Delsarte–Yudin bounds for 34 particles on the sphere S⁷ with the flat-topped repulsion exp(−(r/1.2)⁴)

N = 34 classical particles lie on the unit sphere in ℝ⁸, and r is the chord between two. The energy E sums exp(−(r/1.2)⁴) over all 561 pairs, and E₀ is its minimum. Particles may coincide.

Bounds are rounded outwards (lower ones down, upper ones up). Gaps and the slack on the trial come from the printed bounds, and shares of the slack are rounded so that they add up.

Write exp(−(r/1.2)⁴) as f(t), with t = x·y = 1 − r²/2. The zonal polynomials of S⁷ are P₁ = t, P₂ = (8t² − 1)/7, P₃ = (10t³ − 3t)/7, P₄ = (40t⁴ − 20t² + 1)/21, P₅ = (56t⁵ − 40t³ + 5t)/21, … By the addition theorem, each structure factor S_k = 1 + (1/17) Σ_pairs P_k(t) is a sum of squares. For h = Σ c_k P_k,
E = 578 c₀ − 17 h(1) + Σ_pairs (f − h) + 17 Σ_(k≥1) c_k S_k,
so E₀ ≥ 578 c₀ − 17 h(1) if h ≤ f and c₁, c₂, … ≥ 0. Numerically f = 0.227 + 0.594 P₁ + 0.492 P₂ − 0.00298 P₃ − 0.242 P₄ − 0.122 P₅ + 0.0178 P₆ + … The negative P₃ term rules out h = f.

Linear programs find h, and interval arithmetic proves h ≤ f. The dual optimum (uncertified) gives a particle w partners at each contact point t, and its first negative S_k shows the least degree worth trying next.
degree | t (w) with w ≥ 0.01 | f(t) | lower bound | next S_k ≤ −0.002 (k ≤ 14) | seconds
1 | −0.03 (33) | 0.129 | 72.3 | S₂ = −3.7 | 0.05
2 | −1 (0.92), −0.075 (29.9), 1 (2.2) | 0.0004, 0.108, 1 | 91.50 | – | 0.04

The best of 300 descents puts the particles on 16 sites, to within r = 0.02: 2 sites holding 3 and 14 sites holding 2. Pairs of sites lie at t = −0.998 (×2), −0.997 (×6), −0.053 (×1), −0.025 (×24), −0.003 (×2), 0.001 (×60), 0.026 (×24), 0.059 (×1). Its S_k start 0.0039, 0.053, 0.10, 5.7, 0.081, 3.6. Its verified energy gives 91.50 ≤ E₀ ≤ 92.98. Random positions average 127.57, so the correlation energy (the amount that the upper bound saves) is 34.59. Relative to the correlation energy, the gap is 60% at degree 1 and 4.3% at 2.

A short certificate is exactly
h = 0.1876 + 0.5 P₁ + 0.312 P₂,
with h ≤ f proved on 10 subintervals. It has h(1) = 0.9996 against f(1) = 1, so E₀ ≥ 91.43. Its slack on the trial is 1.55. From unrounded values, the S_k supply 20.3% of that, including S₁ (2.2%) and S₂ (18.1%). The table shares out the rest, assigning the trial's pairs to the nearest local minimum of f − h.
t | P₁, P₂ | f | h | pairs | share of slack
−1 | −1, 1 | 0.0004 | −0.0004 | 36 | 3.1%
−0.075 | −0.075, −0.136 | 0.1076 | 0.1075 | 505 | 76.1%
1 | 1, 1 | 1.0000 | 0.9996 | 20 | 0.5%

The same h gives E₀ ≥ 0.0938N² − 0.4998N for every N.
N | lower | trial's sites × occupancy | upper
32 | 80.05 | 16×2 | 81.11
33 | 85.65 | 2×3 + 13×2 + 1×1 | 87.08
34 | 91.43 | 2×3 + 14×2 | 92.98
35 | 97.41 | 3×3 + 13×2 | 99.12
36 | 103.57 | 4×3 + 12×2 | 105.41

Must particles come close? If all pairs have r ≥ r₀, h ≤ f is only needed there, and degree 14 gives E ≥ 91.72 for r₀ = 0.1, E ≥ 92.35 for r₀ = 0.2 and E ≥ 93.32 for r₀ = 0.3. The last exceeds the upper bound, so every ground state has a pair with r < 0.3.